Random isotopes in a harmonic diamond chain: the zero-point energy

Atoms of mass 1 on the infinite diamond chain (each hub A is linked to the next through two B sites, which share a rung) have one displacement x each. An A site (1/3 of all) has 4 side bonds, and a B site has 2 side bonds and 1 rung bond. A bond costs ½K(x_i − x_j)², with K = 1 (side) and 1 (rung). Independently, with probability 1/3, each atom has its mass multiplied by 9.
Bound the quantum ground-state energy per atom, e, with ħ = 1.

Bounds and ranges, including those in percent, are rounded outwards (lower ends down, upper ends up). Gaps and other percentages come from the printed bounds.

Let ξ = 1 or 1/9 be the factor on an atom's inverse mass, so that ξ_k = ⟨ξᵏ⟩ = 19/27, 163/243, 1459/2187, 13123/19683, 118099/177147. With D the force-constant matrix in mass-weighted coordinates, e = ½ tr √D per atom. This is 0.84747 to 0.84751 if every ξ = 1, and 0.28249 to 0.28251 if every ξ = 1/9. It is jointly concave in the ξ's and, as a trace norm, jointly convex in their square roots. By Jensen's inequality, the uniform crystal with ξ = 19/27 gives e ≤ 0.7110, and that with ξ = 49/81 = ⟨√ξ⟩² gives e ≥ 0.6591. The latter is also the energy of two pure domains, up to rounding.

At most μ₀ = 1 mode per atom can have ω > 0. The moments μ_k = tr Dᵏ per atom are sums over closed walks on the atoms. Staying has the weight 4/m on A and 3/m on B, and stepping along a bond −K/m. Using one atom j times brings a factor ξ_j:
μ₁ = (10/3)ξ₁ = 190/81
μ₂ = (34/3)ξ₂ + (10/3)ξ₁² = 20236/2187
μ₃ = (118/3)ξ₃ + 34ξ₁ξ₂ − 4ξ₁³ = 804944/19683
μ₄ = (418/3)ξ₄ + (472/3)ξ₁ξ₃ + (238/3)ξ₂² − (112/3)ξ₁²ξ₂ + (8/3)ξ₁⁴ ≈ 190.7061
μ₅ = (1510/3)ξ₅ + (2090/3)ξ₁ξ₄ + (2120/3)ξ₂ξ₃ − (260/3)ξ₁²ξ₃ − (320/3)ξ₁ξ₂² + 20ξ₁³ξ₂ ≈ 920.9141

Now 2e sums ω over the modes, and μ_k sums ω²ᵏ. By Hölder's inequality, e ≤ ½√(μ₀μ₁) ≤ 0.7658 and e ≥ ½√(μ₁³/μ₂) ≥ 0.5905. Polynomials that are nonnegative for ω ≥ 0 and have no odd power beyond ω, summed over the modes, do better:
(ω − 1)²(ω − 2)²(ω² + 6ω + 11) = ω⁶ − 12ω⁴ + 75ω² − 108ω + 44 ≥ 0, so 216e ≤ 44μ₀ + 75μ₁ − 12μ₂ + μ₃, or e ≤ 0.6935.
ω(ω − 1.5)²(ω − 2)²(244ω³ + 1708ω² + 4309ω + 4116) = 244ω⁸ − 3194ω⁶ + 16155.25ω⁴ − 47655ω² + 37044ω ≥ 0, so 74088e ≥ 47655μ₁ − 16155.25μ₂ + 3194μ₃ − 244μ₄, or e ≥ 0.6261.

Such polynomials with n double roots need the moments up to μ_2n, and the best roots are Gauss nodes. The moments are exact, from an expansion in the fluctuations of ξ with the listed number of terms.
n | μ_2n/μ_(2n−1) | terms | e ≥ | e ≤ | gap/upper bound | seconds from n − 1 to n
2 | 4.66 | 98 | 0.631 | 0.690 | 8.6% | 0.002
3 | 4.96 | 360 | 0.6478 | 0.6763 | 4.2% | 0.002
4 | 5.14 | 1074 | 0.6562 | 0.6721 | 2.4% | 0.004
5 | 5.27 | 3189 | 0.6591 | 0.6702 | 1.7% | 0.008
6 | 5.37 | 8868 | 0.6610 | 0.6689 | 1.2% | 0.02
8 | 5.49 | 65424 | 0.6630 | 0.6676 | 0.69% | 0.2
10 | 5.56 | 462864 | 0.66407 | 0.66705 | 0.45% | 2
12 | 5.61 | 3197616 | 0.66462 | 0.66670 | 0.31% | 17
In all, 0.66462 ≤ e ≤ 0.66670.

The random mixture lies 0.8% to 1.2% above two pure domains, so zero-point motion strictly favours demixing. At other probabilities, with n = 11:
probability | μ₁ | μ₂ | e ≥ | e ≤ | excess over domains
0.1 | 82/27 | 12.981 | 0.79297 | 0.79469 | 0.2% to 0.5%
0.25 | 70/27 | 2564/243 | 0.71079 | 0.71300 | 0.6% to 1.0%
0.5 | 50/27 | 548/81 | 0.57038 | 0.57312 | 0.9% to 1.5%
0.75 | 10/9 | 268/81 | 0.42679 | 0.42972 | 0.7% to 1.5%
0.9 | 2/3 | 188/135 | 0.33940 | 0.34213 | 0.1% to 1.0%